Three spinless fermions in a tilted box with a barrier, in one dimension

Three spinless fermions (ħ = m = 1) move in the continuum between hard walls at x = ±2, in the potential v(x) = 0.2x + χ[0.5, 1.5], where χ is 1 on its interval and 0 elsewhere. They have the Rydberg-dressed repulsion w(r) = 2/[1 + r⁶]. E is the lowest level, and E′ the second level.

Bounds, including those on one-particle levels, are rounded outwards (lower ones down, upper ones up). Tabulated gaps come from the printed numbers.

The lowest one-particle levels are:
orbital | free wavenumber | energy to first order in v | certified at least
1 | (1/4)π | 0.308 + 0.250 | 0.390
2 | (1/2)π | 1.234 + 0.409 | 1.655
3 | (3/4)π | 2.776 + 0.250 | 3.121
4 | π | 4.935 + 0.250 | 5.178
5 | (5/4)π | 7.711 + 0.250 | 7.979
Dropping w gives E ≥ 0.390 + 1.655 + 3.121 = 5.166.

A preliminary trial state gives E ≤ 6.9. Bazley's inequality w ≥ P[P(w + c)⁻¹P]⁻¹P − c holds for any projection P and shift c > 0. If P keeps the orbital products with energy under the cutoff 6.9 + 3c, all others stay at or above 6.9, and a finite matrix gives the bound. Projected singly, the pairs in the orbitals (1,2,3), even or odd under exchange, would trade means for harmonic means:
pair | number | ⟨w⟩ | 1/⟨1/(w + 0.1)⟩ − 0.1
(1,2) odd | 1 | 1.045 − 0.441 ≈ 0.604 | 0.174
(1,3) odd | 1 | 0.872 − 0.185 ≈ 0.687 | 0.197
(2,3) odd | 1 | 0.970 − 0.370 ≈ 0.600 | 0.098
First order is about 5.166 + 0.604 + 0.687 + 0.600 ≈ 7.057. The cutoff 7.2 keeps one state and gives 5.799. The best trial state's main configurations in the first eight orbitals have these uncertified weights.
orbitals | energy | in that matrix's lowest state | in the best trial state
(1,2,3) | 0.390 + 1.655 + 3.121 = 5.166 | 1.0000 | 0.9610
(1,3,4) | 0.390 + 3.121 + 5.178 = 8.689 | left out | 0.0227
(1,2,4) | 0.390 + 1.655 + 5.178 = 7.223 | left out | 0.0086
(1,2,5) | 0.390 + 1.655 + 7.979 = 10.024 | left out | 0.0039
(2,3,4) | 1.655 + 3.121 + 5.178 = 9.954 | left out | 0.0018
(2,3,5) | 1.655 + 3.121 + 7.979 = 12.755 | left out | 0.0008
(3,4,5) | 3.121 + 5.178 + 7.979 = 16.278 | left out | 0.0005
all others | – | under 0.0005 | 0.0007

Rayleigh–Ritz gives upper bounds, and gaps are relative to w's effect, 1.73.
c | cutoff | states | lower | upper | gap | time
0.1 | 7.2 | 1 | 5.79 | 7.06 | 73% | 20 ms
1 | 9.9 | 3 | 6.66 | 6.95 | 17% | 20 ms
3 | 15.9 | 11 | 6.878 | 6.903 | 1.4% | 20 ms
7 | 27.9 | 36 | 6.8904 | 6.8937 | 0.19% | 30 ms
15 | 51.9 | 117 | 6.89273 | 6.89293 | 0.012% | 30 ms
30 | 96.9 | 344 | 6.892843 | 6.892879 | 0.0021% | 70 ms
At the fixed cutoff 51.9, c = 0.75 gives 6.89093, c = 7.5 gives 6.89259, c = 15 gives 6.89273 and c = 16.5 gives only the omitted states' 51.9 − 3 × 16.5 = 2.4. Altogether 6.892843 ≤ E ≤ 6.892879. Even without w, the enclosures of the orbital energies would leave a gap of 2.2×10⁻⁵.

The same method encloses the other states.
state | bound without w | main orbitals and weight | lower | upper | minus E
second level | 7.223 | (1,2,4), 94% | 9.367594 | 9.367645 | [2.474715, 2.474802]
third level | 8.689 | (1,3,4), 91% | 10.830771 | 10.830818 | [3.937892, 3.937975]

Other repulsions give:
w | E | E′ − E
0.2/[1 + r⁶] | [5.35446, 5.35449] | [2.09933, 2.09940]
0.5/[1 + r⁶] | [5.62857, 5.62860] | [2.16275, 2.16282]
1/[1 + r⁶] | [6.06861, 6.06865] | [2.26832, 2.26841]
3/[1 + r⁶] | [7.65341, 7.65346] | [2.67137, 2.67150]